A local energy with a node for a quadratic-plus-quartic potential in three dimensions

(a) A particle in three dimensions has H = −∇² + V with V = 9r⁴ + r²/4 (ħ²/2m = 1). E₀ < E₁ < … are its levels among radial states. Bound the excited level E₁.
(b) E₀ < E₁ < … are its levels with angular momentum ℓ = 1. The rest is as in (a).
(c) E₀ < E₁ < … are its levels with angular momentum ℓ = 3. The rest is as in (a).

Bounds are rounded outwards (lower ones down, upper ones up). Gaps and percentages come from the rounded numbers as printed.

(a) Here ∇²ψ = ψ″ + 2ψ′/r, with weight r².

Let ξ = P exp(−∫W dr) have one node. States that vanish at ξ's node form a subspace of codimension one, on which Barta's argument works on each side, so E₁ ≥ inf U with U = Hξ/ξ = V + div W − W² + (2WP′ − ∇²P)/P and div W = W′ + 2W/r. W is chosen to cancel the pole, and primes mean d/dr.

Take P = r² − 1/3 and W = 9r/2. Then
  2WP′ − ∇²P = 18r² − 6 = 18(r² − 1/3)
  V + div W − W² = 9r⁴ − 20r² + 27/2
  U = 9r⁴ − 20r² + 63/2
  U − 163/8 = 9r⁴ − 20r² + 89/8 = 9(r² − 10/9)² + 1/72 ≥ 0
so E₁ ≥ 163/8 > 20.3.

Upper bound. The eigenvalues of H on any two-dimensional subspace, its Ritz values, lie above E₀ and E₁ in turn. Take φ = e^(−2r²) and the orthogonal χ = (r² − 3/8)φ. Matrix elements are taken as (g, Hh) = ∫(g′h′ + Vgh). Averaging over the normalized φ², ⟨rⁿ⁺²⟩/⟨rⁿ⟩ = (n + 3)/8, so ⟨r²⟩ = 3/8, ⟨r⁴⟩ = 15/64, ⟨r⁶⟩ = 105/512 and ⟨r⁸⟩ = 945/4096. Then
  (φ, Hφ) = ⟨9r⁴ + 65r²/4⟩ = 135/64 + 195/32 = 525/64
  (φ, Hχ) = ⟨9r⁶ + 103r⁴/8 − 451r²/32⟩ = 945/512 + 1545/512 − 1353/256 = −27/64
  (χ, Hχ) = ⟨9r⁸ + 19r⁶/2 − 1723r⁴/64 + 3145r²/256⟩ = 8505/4096 + 1995/1024 − 25845/4096 + 9435/2048 = 4755/2048
  ‖χ‖² = ⟨r⁴ − 3r²/4 + 9/64⟩ = 15/64 − 9/32 + 9/64 = 3/32
The Ritz values solve (E − 525/64)(E − 1585/64) = 243/128, so E₀ ≤ 1055/64 − √((265/32)² + 243/128) < 8.1 and E₁ ≤ 1055/64 + √((265/32)² + 243/128) < 24.9.

So 20.3 ≤ E₁ ≤ 24.9, a gap of 28% of the spacing E₁ − E₀ (16.4). Numerically (uncertified) E₁ ≈ 24.41. On the same scale the lower bound misses it by 25%, and the upper by 3.0%.

(b) Writing ψ = rYf(r), with Y a spherical harmonic, makes f a radial function in 5 dimensions, with ∇²f = f″ + 4f′/r and weight r⁴.

States that vanish at ξ's node form a subspace of codimension one, on which Barta's argument works on each side, so E₁ ≥ inf U with U = Hξ/ξ = V + div W − W² + (2WP′ − ∇²P)/P and div W = W′ + 4W/r.

Take P = r² − 2/3 and W = 15r/4. Then
  2WP′ − ∇²P = 15r² − 10 = 15(r² − 2/3)
  V + div W − W² = 9r⁴ − 221r²/16 + 75/4
  U = 9r⁴ − 221r²/16 + 135/4
  U − 227/8 = 9r⁴ − 221r²/16 + 43/8 = 9(r² − 221/288)² + 695/9216 ≥ 0
so E₁ ≥ 227/8 > 28.3.

Upper bound. Take φ = √r·e^(−5r²/2) and the orthogonal χ = (r² − 3/5)φ. Averaging over the normalized φ², ⟨rⁿ⁺²⟩/⟨rⁿ⟩ = (n + 6)/10, so ⟨1/r²⟩ = 5/2, ⟨r²⟩ = 3/5, ⟨r⁴⟩ = 12/25, ⟨r⁶⟩ = 12/25 and ⟨r⁸⟩ = 72/125. Then
  (φ, Hφ) = ⟨9r⁴ + 101r²/4 − 5 + 1/(4r²)⟩ = 108/25 + 303/20 − 5 + 5/8 = 3019/200
  (φ, Hχ) = ⟨9r⁶ + 397r⁴/20 − 603r²/20 + 17/4 − 3/(20r²)⟩ = 108/25 + 1191/125 − 1809/100 + 17/4 − 3/8 = −367/1000
  (χ, Hχ) = ⟨9r⁸ + 289r⁶/20 − 2603r⁴/50 + 1667r²/50 − 33/10 + 9/(100r²)⟩ = 648/125 + 867/125 − 15618/625 + 5001/250 − 33/10 + 9/40 = 20301/5000
  ‖χ‖² = ⟨r⁴ − 6r²/5 + 9/25⟩ = 12/25 − 18/25 + 9/25 = 3/25
The Ritz values solve (E − 3019/200)(E − 6767/200) = 134689/120000, so E₀ ≤ 4893/200 − √((937/100)² + 134689/120000) < 15.1 and E₁ ≤ 4893/200 + √((937/100)² + 134689/120000) < 33.9.

So 28.3 ≤ E₁ ≤ 33.9, a gap of 30% of the spacing E₁ − E₀ (18.6). Numerically (uncertified) E₁ ≈ 33.57. On the same scale the lower bound misses it by 28%, and the upper by 1.8%.

(c) Writing ψ = r³Yf(r), with Y a spherical harmonic, makes f a radial function in 9 dimensions, with ∇²f = f″ + 8f′/r and weight r⁸.

States that vanish at ξ's node form a subspace of codimension one, on which Barta's argument works on each side, so E₁ ≥ inf U with U = Hξ/ξ = V + div W − W² + (2WP′ − ∇²P)/P and div W = W′ + 8W/r.

Take P = r² − 1 and W = 9r/2. Then
  2WP′ − ∇²P = 18r² − 18 = 18(r² − 1)
  V + div W − W² = 9r⁴ − 20r² + 81/2
  U = 9r⁴ − 20r² + 117/2
  U − 379/8 = 9r⁴ − 20r² + 89/8 = 9(r² − 10/9)² + 1/72 ≥ 0
so E₁ ≥ 379/8 > 47.37.

Upper bound. Take φ = r e^(−3r²) and the orthogonal χ = (r² − 11/12)φ. Averaging over the normalized φ², ⟨rⁿ⁺²⟩/⟨rⁿ⟩ = (n + 11)/12, so ⟨1/r²⟩ = 4/3, ⟨r²⟩ = 11/12, ⟨r⁴⟩ = 143/144, ⟨r⁶⟩ = 715/576 and ⟨r⁸⟩ = 12155/6912. Then
  (φ, Hφ) = ⟨9r⁴ + 145r²/4 − 12 + 1/r²⟩ = 143/16 + 1595/48 − 12 + 4/3 = 63/2
  (φ, Hχ) = ⟨9r⁶ + 28r⁴ − 2747r²/48 + 14 − 11/(12r²)⟩ = 715/64 + 1001/36 − 30217/576 + 14 − 11/9 = −203/288
  (χ, Hχ) = ⟨9r⁸ + 79r⁶/4 − 4555r⁴/48 + 48073r²/576 − 187/12 + 121/(144r²)⟩ = 12155/768 + 56485/2304 − 651365/6912 + 528803/6912 − 187/12 + 121/108 = 220/27
  ‖χ‖² = ⟨r⁴ − 11r²/6 + 121/144⟩ = 143/144 − 121/72 + 121/144 = 11/72
The Ritz values solve (E − 63/2)(E − 160/3) = 41209/12672, so E₀ ≤ 509/12 − √((131/12)² + 41209/12672) < 31.36 and E₁ ≤ 509/12 + √((131/12)² + 41209/12672) < 53.49.

So 47.37 ≤ E₁ ≤ 53.49, a gap of 28% of the spacing E₁ − E₀ (22.0). Numerically (uncertified) E₁ ≈ 53.282. On the same scale the lower bound misses it by 27%, and the upper by 0.95%.